A moment bootstrap for the spinless model with two repulsions on the chain at n = 3/8

Spinless fermions move on an infinite one-dimensional lattice. The bonds are of two types:
  α: j–(j+1), with t = 1, V = 4
  β (farther pairs): j–(j+2), with t = 0, V = 3
Each site has four bonds.

  H = Σ_bonds [−t T_ij + V n_i n_j],

with T_ij = c†_i c_j + h.c. and n_i = c†_i c_i. There are n = 3/8 fermions per site, and e is the ground-state energy per site. Which families of operators raise the lower bound on e most?

Bounds on e are rounded outwards (lower ones down, upper ones up), and a tiny safety margin can shift even round values. Gaps and percentages come from the rounded bounds.

For any operators O_a, the matrix ⟨O_a† O_b⟩ is positive semidefinite. The expectation values (moments) of a ground state averaged over the symmetries of H obey this. So the least energy of all symmetric moments that do, and that have the given density, is a lower bound, which a sum of squares certifies. The equation of motion
  [c_2, H] = −[c_1 + c_3] + 3 [n_0 + n_4] c_2 + 4 [n_1 + n_3] c_2
suggests which O to try.

Positive density matrices on single bonds, kept throughout, give e ≥ −0.7501. At that optimum the amplitudes g = ⟨c†_i c_j⟩ around a site have Σg² = 2 × 0.375² + 2 × 0.000² ≈ 0.281, above Pauli's limit ⟨n⟩(1 − ⟨n⟩) = 0.375 × 0.625 ≈ 0.234. Operators are taken from windows: those of radius 0 to 7, counted in bonds, around the site 0 hold 1, 5, 9, 13, 17, 21, 25 and 29 sites. Taking as O every c_i and c†_i in the largest window gives −0.5893. With windows of radius 0, 1, 2, 3, 5 and 7 this bound is −0.7501, −0.6229, −0.5980, −0.5936, −0.5903 and −0.5893.

Upper bounds come from trial states. Uncorrelated sites, filled at random, have energy 63/64. A Hartree–Fock state in a tripled cell (densities that differ by up to 0.44 on equivalent sites) gives e ≤ 0.0000. Matrix-product states of bond dimension 16 and 40 give e ≤ −0.0716 and −0.0718. A gap is the distance from a lower bound to −0.0718, relative to the energy 63/64 + 0.0718 ≈ 1.0562 gained over the uncorrelated sites.

Each round now tries every remaining family and keeps the best. One-site operators fill the window of radius 5, and the others that of radius 4, which has 31 bonds. Here a pair i, j is a bond; a triple i, j, k is any three connected sites; l is two bonds from i; ñ_i = n_i − ½. Adjoints are included. The 6-site ρ is the density matrix of the sites 0 1 2 3 4 5. A ground state also has ⟨[H, O]⟩ = 0, which is tried for number-conserving O of low degree whose equation needs no new moments. Each entry is the rise of the rounded lower bound, in percent of the distance 0.5175 from −0.5893 to the upper bound, and 0 stands for anything under 0.05.
family | new moments at first | round 1 | round 2 | round 3
{n_i, c†_i c_j} | 133 | 88.8 | 3.4 | kept
c_i c_j | 44 | 45.5 | 0 | 0
ñ_i c_j | 217 | 88.3 | 2.1 | 0
ñ_i ñ_j | 41 | 48.3 | 0 | 0.5
c†_i c_j c_k | 1097 | 0 | 2.4 | 0
ñ_i ñ_j c_k | 1141 | 84.3 | 2.9 | 0.2
c_i c_j c_k | 169 | 48.3 | 0.2 | 0
ñ_i c_l | 197 | 0 | 1.3 | 0
6-site ρ | 199 | 93.1 | kept | kept
⟨[H, O]⟩ = 0 | 0 | no equations | 0.1 | 0.1
Once 6-site ρ is in, the gain from c†_i c_j c_k grows from 0% to 2.4%. Once 6-site ρ is in, the gain from ñ_i c_l grows from 0% to 1.3%. Most of what ñ_i c_j offered in round 1 is also supplied by 6-site ρ. Most of what {n_i, c†_i c_j} offered in round 1 is also supplied by 6-site ρ.

In the ladder each row adds to those above it. The last columns are some uncertified means at one optimum. Sums and limits use their unrounded values.
added | moments | largest matrix | seconds for this solve alone | lower bound | gap | T_ij on α | n_i n_j on α | n_i n_j on β | Σg² | Pauli's limit
bonds only | 5 | 2 | <0.1 | −0.7501 | 64% | 0.750 | 0.000 | 0.000 | 0.281 | 0.234
c_i | 31 | 29 | <0.1 | −0.5893 | 49% | 0.589 | 0.000 | 0.000 | 0.199 | 0.234
6-site ρ | 230 | 29 | 0.2 | −0.1076 | 3.4% | 0.533 | 0.036 | 0.093 | 0.162 | 0.234
{n_i, c†_i c_j} | 337 | 84 | 0.4 | −0.0899 | 1.7% | 0.520 | 0.038 | 0.093 | 0.152 | 0.234
ñ_i ñ_j | 440 | 115 | 0.6 | −0.0871 | 1.4% | 0.520 | 0.038 | 0.094 | 0.152 | 0.234

From the bound −0.0871 after round 3, leaving out 6-site ρ costs 0.0277; {n_i, c†_i c_j} costs 0.0205; ñ_i ñ_j costs 0.0028; c_i costs next to nothing.

The gap 0.0153 of the best bound splits among the terms of H by the difference of their uncertified means:
term | coefficient per site | mean in the bound | in the best trial state | part of the gap
T_ij on α bonds | −1 | 0.52042 | 0.52495 | −0.00453
n_i n_j on α bonds | 4 | 0.03776 | 0.03604 | −0.00688
n_i n_j on β bonds | 3 | 0.09409 | 0.10297 | 0.02664
These approximate parts add up to 0.01523.

Result: −0.0871 ≤ e ≤ −0.0718, a gap of 1.4%. The best mean-field energy found, 0.0000, is too high by 0.0718 to 0.0871.